A ground-state bootstrap for the XYZ chain

Each site n ∈ ℤ has a spin ½, with Pauli matrices Xₙ, Yₙ, Zₙ, and

H = Σₙ [XₙXₙ₊₁ + 0.75 YₙYₙ₊₁ − 1.5 ZₙZₙ₊₁].

Without a trial state, bound ⟨ZₙZₙ₊₁⟩ and the energy per site, e, in every translation-invariant ground state.

Bounds are rounded outwards (lower ones down, upper ones up). Widths and percentages come from the printed bounds.

A ground state is stationary and no local operator A can lower its energy, so ⟨[H, A]⟩ = 0 and ⟨A†[H, A]⟩ ≥ 0. Here

[H, Xₙ] = 2i(−0.75Yₙ₋₁Zₙ − 1.5Zₙ₋₁Yₙ − 1.5YₙZₙ₊₁ − 0.75ZₙYₙ₊₁),
[H, Yₙ] = 2i(Xₙ₋₁Zₙ + 1.5Zₙ₋₁Xₙ + 1.5XₙZₙ₊₁ + ZₙXₙ₊₁),
[H, Zₙ] = 2i(−Xₙ₋₁Yₙ + 0.75Yₙ₋₁Xₙ + 0.75XₙYₙ₊₁ − YₙXₙ₊₁).

A semidefinite program over locally translation-invariant density matrices on three spins gives only ⟨ZₙZₙ₊₁⟩ ≥ −1. Each line adds one equation, or the real part of one inequality, rescaled and with its strings translated to the origin. It was picked for its gain and brevity, from up to 12 violated ones tried at that step. Its value at the previous optimum and the program's new bound follow. Any last steps that gained almost nothing are left out.
- A = 2X₁ + iY₁Z₂: ⟨10X₁X₂ + 15Y₁Y₂ − 30Z₁Z₂ + 12Z₁Z₃⟩ ≤ −12 (was 42.00), and now ⟨ZₙZₙ₊₁⟩ ≥ −0.305.
- A = X₁ − X₂: ⟨Z₁Z₂⟩ ≥ 0 (was −0.30), and now ⟨ZₙZₙ₊₁⟩ ≥ −0.001.

Starting afresh from e ≤ 2.200:
- A = X₁ + iY₁Z₂: ⟨7X₁X₂ + 6Y₁Y₂ − 12Z₁Z₂ + 6Z₁Z₃⟩ ≤ −6 (was 20.07), and now e ≤ 0.005.
- A = X₁Y₂ + Y₁X₂: ⟨5X₁X₂ + 2Y₁Y₂ − 12Z₁Z₂ − 12Z₁Z₃⟩ ≤ 0 (was 12.08), and now e ≤ −0.493.
- A = 3Z₁ + iY₁X₂: ⟨40X₁X₂ + 30Y₁Y₂ − 15Z₁Z₂ + 12X₁X₃⟩ ≤ −12 (was 3.84), and now e ≤ −0.499.
No short condition was found that clearly improves ⟨ZₙZₙ₊₁⟩ ≤ 1.

The state may be averaged over complex conjugation and over the Pauli strings that commute with H, which settles many equations. With the remaining ones that fit the window (for single strings A within it), and the inequalities of all A on k adjacent spins, the bounds are as follows. Widths are those of e, relative to the estimate |e| ≈ 1.5128 from the trial state below.

spins | k | equations | ⟨ZₙZₙ₊₁⟩ | e | width / |e| | time
3 | 2 | 0 | −0.001 to 0.999 | −1.531 to −0.583 | 63% | 0.06 s
4 | 3 | 6 | 0.299 to 0.994 | −1.531 to −0.894 | 42% | 0.2 s
5 | 4 | 18 | 0.421 to 0.991 | −1.515 to −1.080 | 29% | 4 s
6 | 4 | 96 | 0.518 to 0.989 | −1.5150 to −1.161 | 23% | 8 s

A matrix-product state of bond dimension 8 has ⟨ZₙZₙ₊₁⟩ = 0.9870 and proves e ≤ −1.5128. On six spins:

conditions | ⟨ZₙZₙ₊₁⟩
equations only | −0.904 to 0.990
equations, k = 1 | −0.235 to 0.990
equations, k = 2 | −0.001 to 0.990
equations, k = 3 | 0.412 to 0.989
equations, k = 4 | 0.518 to 0.989
e ≤ −1.5128 only | 0.962 to 0.994
equations, k = 4, e ≤ −1.5128 | 0.9778 to 0.9876

The interval from commutators, of width 0.471, is 15 times wider than the one from the trial energy, of width 0.032. On six spins positivity alone gives e ≥ −1.5150, and commutators add nothing to these digits. Without a trial state, the best bounds are 0.518 ≤ ⟨ZₙZₙ₊₁⟩ ≤ 0.989 and −1.5150 ≤ e ≤ −1.161. They come from the first table's row for six spins. The programs' certificates are not printed.